A quantum dot of 13 unit cubes in three layers

Layer 1:
· A B ·
· C D ·
· · E ·

Layer 2:
· · · ·
F G H ·
I J K L

Layer 3:
· · · ·
· · · ·
· · M ·

Layers are stacked along z, with x to the right and y up the page. Bound the lowest eigenvalue λ of the continuum −∇² in the union of A to M, with ψ = 0 on its surface. Which shared faces matter most to the lower bound?

Bounds are rounded outwards (lower ones down, upper ones up). Gaps and losses come from the printed bounds.

Enlarging the dot lowers λ, so the enclosing 4×3×3 box gives λ ≥ π²(1/16 + 1/9 + 1/9) ≥ 2.810. The ball of the same volume 13, with a radius just under 1.4587, lies lower too (Faber–Krahn), so λ ≥ π²/1.4587² ≥ 4.638. Along a wall-to-wall chord of length ℓ, the kinetic energy is at least π²/ℓ² per unit probability. Summed over the axis-parallel chords through a point, 1/ℓ² is 1/16 + 1/9 + 1/4 = 61/144 in K; 1/9 + 1/4 + 1/4 = 11/18 in D, G and H; 1/4 + 1/4 + 1/4 = 3/4 in C; 1/9 + 1/9 + 1 = 11/9 in E; 1/16 + 1/4 + 1 = 21/16 in I and J; 1/9 + 1/4 + 1 = 49/36 in B and F; and no less in A, L and M. So λ ≥ 61π²/144 ≥ 4.180.

A plane section, which costs at least its own lowest level (certified separately), can replace two of the chords. Each cube then pays for its section and for the chord normal to it.

normal | sections and their lower bounds | a cheapest cube | λ ≥
x | BDEHKM 4.48; ACGJ 8.58; FI 12.33; L 19.73 | K: 4.48 + π²/16 | 5.09
y | CDFGH 4.69; EIJKLM 6.52; AB 12.33 | D: 4.69 + π²/9 | 5.78
z | FGHIJKL 3.49; ABCDE 4.69; M 19.73 | K: 3.49 + π²/9 | 4.58

The inscribed 3×2×1 box FGHIJK gives λ ≤ 49π²/36 ≤ 13.44. A better trial state mixes the normalized ground states of four boxes, each extended by zero: u₁ on FGHIJK (3×2×1, level 13.44), u₂ on ABCD (2×2×1, level 14.81), u₃ on CDGH (2×1×2, level 14.81) and u₄ on DEHK (1×2×2, level 14.81). Where they overlap, (∫uᵢuⱼ, ∫∇uᵢ·∇uⱼ) is (0.291, 1.77) for u₁u₃; (0.214, 1.30) for u₁u₄; (0.360, 2.67) for u₂u₃ and u₃u₄; (0.114, 0.283) for u₂u₄. These are rounded to the safe side, and ψ = 10u₁ + 6u₂ + 9u₃ + 8u₄ has ∫ψ² ≥ 469.284 and ∫|∇ψ|² ≤ 5251.218, so λ ≤ 11.19.

Hersch's method gives each shared face its own number p, and adds p∫ψ² over that face to the energy on one side and −p∫ψ² on the other, which changes nothing in total. Each cube then separates into intervals with these Robin coefficients at their ends (∞ at walls), and λ is at least the lowest cube's level. The table gives each interval's two coefficients and its ground state, with rounded constants and coordinates measured within the cube, and adds up the exact levels, each rounded down.

cube | x ends: ground state | y | z | level ≥
A | (∞, 0.2): sin(1.69x) | (−2.1, ∞): sinh(2.03(1−y)) | (∞, ∞): sin(πz) | 2.85 − 4.12 + 9.86 = 8.59
B | (−0.2, ∞): sin(1.43(1−x)) | (−2, ∞): sinh(1.92(1−y)) | (∞, ∞): sin(πz) | 2.05 − 3.67 + 9.86 = 8.24
C | (∞, −0.5): sin(1.17x) | (∞, 2.1): sin(2.31y) | (∞, −0.4): sin(1.26z) | 1.35 + 5.33 + 1.59 = 8.27
D | (0.5, ∞): sin(1.84(1−x)) | (1.1, 2): cos(1.54y − 0.62) | (∞, 0): sin(πz/2) | 3.37 + 2.36 + 2.46 = 8.19
E | (∞, ∞): sin(πx) | (∞, −1.1): sinh(0.553y) | (∞, −1.4): sinh(1.14z) | 9.86 − 0.31 − 1.31 = 8.24
F | (∞, −2.4): sinh(2.36x) | (0.9, ∞): sin(1.99(1−y)) | (∞, ∞): sin(πz) | −5.56 + 3.97 + 9.86 = 8.27
G | (2.4, −0.3): sin(0.891x + 0.36) | (1.1, ∞): sin(2.06(1−y)) | (0.4, ∞): sin(1.79(1−z)) | 0.79 + 4.24 + 3.20 = 8.23
H | (0.3, ∞): sin(1.74(1−x)) | (0.1, ∞): sin(1.63(1−y)) | (0, ∞): cos(πz/2) | 3.03 + 2.66 + 2.46 = 8.15
I | (∞, −1.5): sinh(1.29x) | (∞, −0.9): sin(0.542y) | (∞, ∞): sin(πz) | −1.66 + 0.29 + 9.86 = 8.49
J | (1.5, −1.1): sinh(1.05x + 0.87) | (∞, −1.1): sinh(0.553y) | (∞, ∞): sin(πz) | −1.12 − 0.31 + 9.86 = 8.43
K | (1.1, 3.4): sin(1.69(1−x) + 0.46) | (∞, −0.1): sin(1.50y) | (1.4, 3.4): sin(1.76(1−z) + 0.48) | 2.84 + 2.26 + 3.10 = 8.20
L | (−3.4, ∞): sinh(3.39(1−x)) | (∞, ∞): sin(πy) | (∞, ∞): sin(πz) | −11.51 + 9.86 + 9.86 = 8.21
M | (∞, ∞): sin(πx) | (∞, ∞): sin(πy) | (−3.4, ∞): sinh(3.39(1−z)) | 9.86 + 9.86 − 11.51 = 8.21

Hence λ ≥ 8.15, set by H, which beats the planes' 5.78. Subdividing tightens this. Each row below uses the optimal p on its grid for the lower bound, and Rayleigh–Ritz with piecewise triquadratic functions for the upper one. Graded parts grow as 1:3:5 from both ends.

parts per side | numbers p | functions | lower | upper | gap/upper | time
1 | 17 | 35 | 8.25 | 9.89 | 17% | 10 ms
2 equal | 224 | 519 | 8.69 | 9.65 | 9.9% | 40 ms
4 equal | 2144 | 5327 | 9.08 | 9.55 | 4.9% | 0.4 s
4 graded | 2144 | 5327 | 9.19 | 9.52 | 3.5% | 0.7 s
6 graded | 7632 | 19415 | 9.33 | 9.50 | 1.8% | 4.0 s

The undivided cubes give 8.251 with optimal p. Here one face at a time is held at p = 0, a plain Neumann cut, and the others are re-optimized.

face | size of its best p | λ ≥ | loss
K–M | 3.40 | 7.747 | 0.504
K–L | 3.40 | 7.769 | 0.482
A–C | 2.18 | 7.843 | 0.408
G–J | 1.19 | 7.950 | 0.301
B–D | 2.00 | 7.956 | 0.295
E–K | 1.32 | 7.995 | 0.256
F–G | 2.40 | 8.049 | 0.202
J–K | 1.08 | 8.051 | 0.200
D–E | 1.19 | 8.068 | 0.183
C–D | 0.51 | 8.162 | 0.089
C–G | 0.43 | 8.181 | 0.070
G–H | 0.39 | 8.197 | 0.054
I–J | 1.59 | 8.220 | 0.031
F–I | 0.87 | 8.244 | 0.007

No other face costs more than the last row.